Testing a local energy with a kink for a cubic-plus-quartic potential on the line

(a) A particle on the line has H = −d²/dx² + V with V = x⁴ − |x|³/4 (ħ²/2m = 1). E₀ is its lowest energy. It is claimed that ξ = exp(3|x|/2 − 4x²/3) has Hξ/ξ ≥ C = 5/12 for x ≠ 0, and hence that E₀ ≥ C. Check the argument and its conclusion.
(b) As in (a), with V = 2x⁴ − |x|³/4, ξ = exp(3|x|/2 − 8x²/5) and C = 19/20.
(c) As in (a), with V = 9x⁴ − |x|³/4, ξ = exp(3|x|/2 − 19x²/8) and C = 5/2.

Bounds are rounded outwards (lower ones down, upper ones up). Gaps and percentages come from the rounded numbers as printed.

(a) The ground state has no node, so work among even states. By symmetry all formulas are written for x > 0.

With W = −ξ′/ξ = 8x/3 − 3/2 and U = V + W′ − W²,
  W′ = 8/3 and W² = 64x²/9 − 8x + 9/4
  U = x⁴ − x³/4 − 64x²/9 + 8x + 5/12
  U − 5/12 = x⁴ − x³/4 − 64x²/9 + 8x = x²(x − 3/2)² + (11/4)x(x − 337/198)² + 479x/14256 ≥ 0
so the premise is right. But W jumps from 3/2 to −3/2 at the origin, which adds −3δ(x) to U. The argument proves only H + 3δ(x) ≥ 5/12.

For real W(x), integrating ‖ψ′ + Wψ‖² by parts gives H = A†A + U, with A = d/dx + W and U = V + W′ − W² (W(0) = 0 leaves no boundary term). As A†A ≥ 0, E₀ ≥ inf U, and a number lies under U if the difference can be written with no negative term. With W = ax, U = x⁴ − x³/4 − a²x² + a, and inf U is largest near a = 0.908. For W = x,
  W′ = 1 and W² = x²
  U = x⁴ − x³/4 − x² + 1
  U − 5/8 = x⁴ − x³/4 − x² + 3/8 = x(x − 5/6)²(x + 17/12) + (2/3)(x − 3/4)² + 7x/432 ≥ 0
so E₀ ≥ 5/8 = 0.625. That exceeds C, so the conclusion happens to be true.

Upper bound. The mean energy of any trial state is at least E₀. The state ψ = e^(−a²x²/2) has ⟨xⁿ⁺²⟩/⟨xⁿ⟩ = (n + 1)/(2a²) and ⟨x⟩ = 1/(√π·a), and kinetic energy a²/2. So ⟨H⟩ = a²/2 + 3/(4a⁴) − 1/(4√π·a³), which has a minimum near a = 1.17, and a = 6/5 gives E₀ ≤ 18/25 + 625/1728 − 125/(864√π) < 1.001.

So 0.625 ≤ E₀ ≤ 1.001, a gap of 39% of the zero-point energy (0.973). Numerically (uncertified) E₀ ≈ 0.9729. On the same scale the lower bound misses it by 36%, and the upper by 2.9%. C ≈ 0.4167 lies below the numerical E₀ by 57% of that scale.

(b) With W = −ξ′/ξ = 16x/5 − 3/2 and U = V + W′ − W²,
  W′ = 16/5 and W² = 256x²/25 − 48x/5 + 9/4
  U = 2x⁴ − x³/4 − 256x²/25 + 48x/5 + 19/20
  U − 19/20 = 2x⁴ − x³/4 − 256x²/25 + 48x/5 = 2x²(x − 3/2)² + (23/4)x(x − 737/575)² + 8831x/57500 ≥ 0
so the premise is right. But W jumps from 3/2 to −3/2 at the origin, which adds −3δ(x) to U. The argument proves only H + 3δ(x) ≥ 19/20.

With W = bx² + ax, U = (2 − b²)x⁴ − (2ab + 1/4)x³ − a²x² + 2bx + a, and inf U is largest near a = 1.13 and b = 0.490. For W = 2x²/5 + 6x/5,
  W′ = 4x/5 + 6/5 and W² = 4x⁴/25 + 24x³/25 + 36x²/25
  U = 46x⁴/25 − 121x³/100 − 36x²/25 + 4x/5 + 6/5
  U − 26/25 = x(x − 4/5)²(46x/25 + 867/500) + (98/625)(x − 1)² + 12x/3125 + 2/625 ≥ 0
so E₀ ≥ 26/25 = 1.04. That exceeds C, so the conclusion happens to be true.

Upper bound. The state ψ = e^(−a²x²/2) has ⟨xⁿ⁺²⟩/⟨xⁿ⟩ = (n + 1)/(2a²) and ⟨x⟩ = 1/(√π·a), and kinetic energy a²/2. So ⟨H⟩ = a²/2 + 3/(2a⁴) − 1/(4√π·a³), which has a minimum near a = 1.33, and a = 4/3 gives E₀ ≤ 8/9 + 243/512 − 27/(256√π) < 1.304.

So 1.040 ≤ E₀ ≤ 1.304, a gap of 21% of the zero-point energy (1.28). Numerically (uncertified) E₀ ≈ 1.2755. On the same scale the lower bound misses it by 18%, and the upper by 2.2%. C = 0.95 lies below the numerical E₀ by 25% of that scale.

(c) With W = −ξ′/ξ = 19x/4 − 3/2 and U = V + W′ − W²,
  W′ = 19/4 and W² = 361x²/16 − 57x/4 + 9/4
  U = 9x⁴ − x³/4 − 361x²/16 + 57x/4 + 5/2
  U − 5/2 = 9x⁴ − x³/4 − 361x²/16 + 57x/4 = x(x − 1)²(9x + 569/64) + (567/64)x(x − 7/9)² ≥ 0
so the premise is right. But W jumps from 3/2 to −3/2 at the origin, which adds −3δ(x) to U. The argument proves only H + 3δ(x) ≥ 5/2.

The state ψ = e^(−a²x²/2) has ⟨xⁿ⁺²⟩/⟨xⁿ⟩ = (n + 1)/(2a²) and ⟨x⟩ = 1/(√π·a), and kinetic energy a²/2. So ⟨H⟩ = a²/2 + 27/(4a⁴) − 1/(4√π·a³), which has a minimum near a = 1.72, and a = 5/3 gives E₀ ≤ 25/18 + 2187/2500 − 27/(500√π) < 2.234. That is less than C, so the conclusion is false.

A valid lower bound. With W = bx² + ax, U = (9 − b²)x⁴ − (2ab + 1/4)x³ − a²x² + 2bx + a, and inf U is largest near a = 1.94 and b = 1.06. For W = 6x²/5 + 19x/10,
  W′ = 12x/5 + 19/10 and W² = 36x⁴/25 + 114x³/25 + 361x²/100
  U = 189x⁴/25 − 481x³/100 − 361x²/100 + 12x/5 + 19/10
  U − 19/10 = 189x⁴/25 − 481x³/100 − 361x²/100 + 12x/5 = x(x − 2/3)²(189x/25 + 527/100) + 17x²/300 + 13x/225 ≥ 0
so E₀ ≥ 19/10 = 1.9.

So 1.900 ≤ E₀ ≤ 2.234, a gap of 15% of the zero-point energy. Numerically (uncertified) E₀ ≈ 2.1777. On the same scale the lower bound misses it by 13%, and the upper by 2.6%. C = 2.5 lies above the numerical E₀ by 15% of that scale.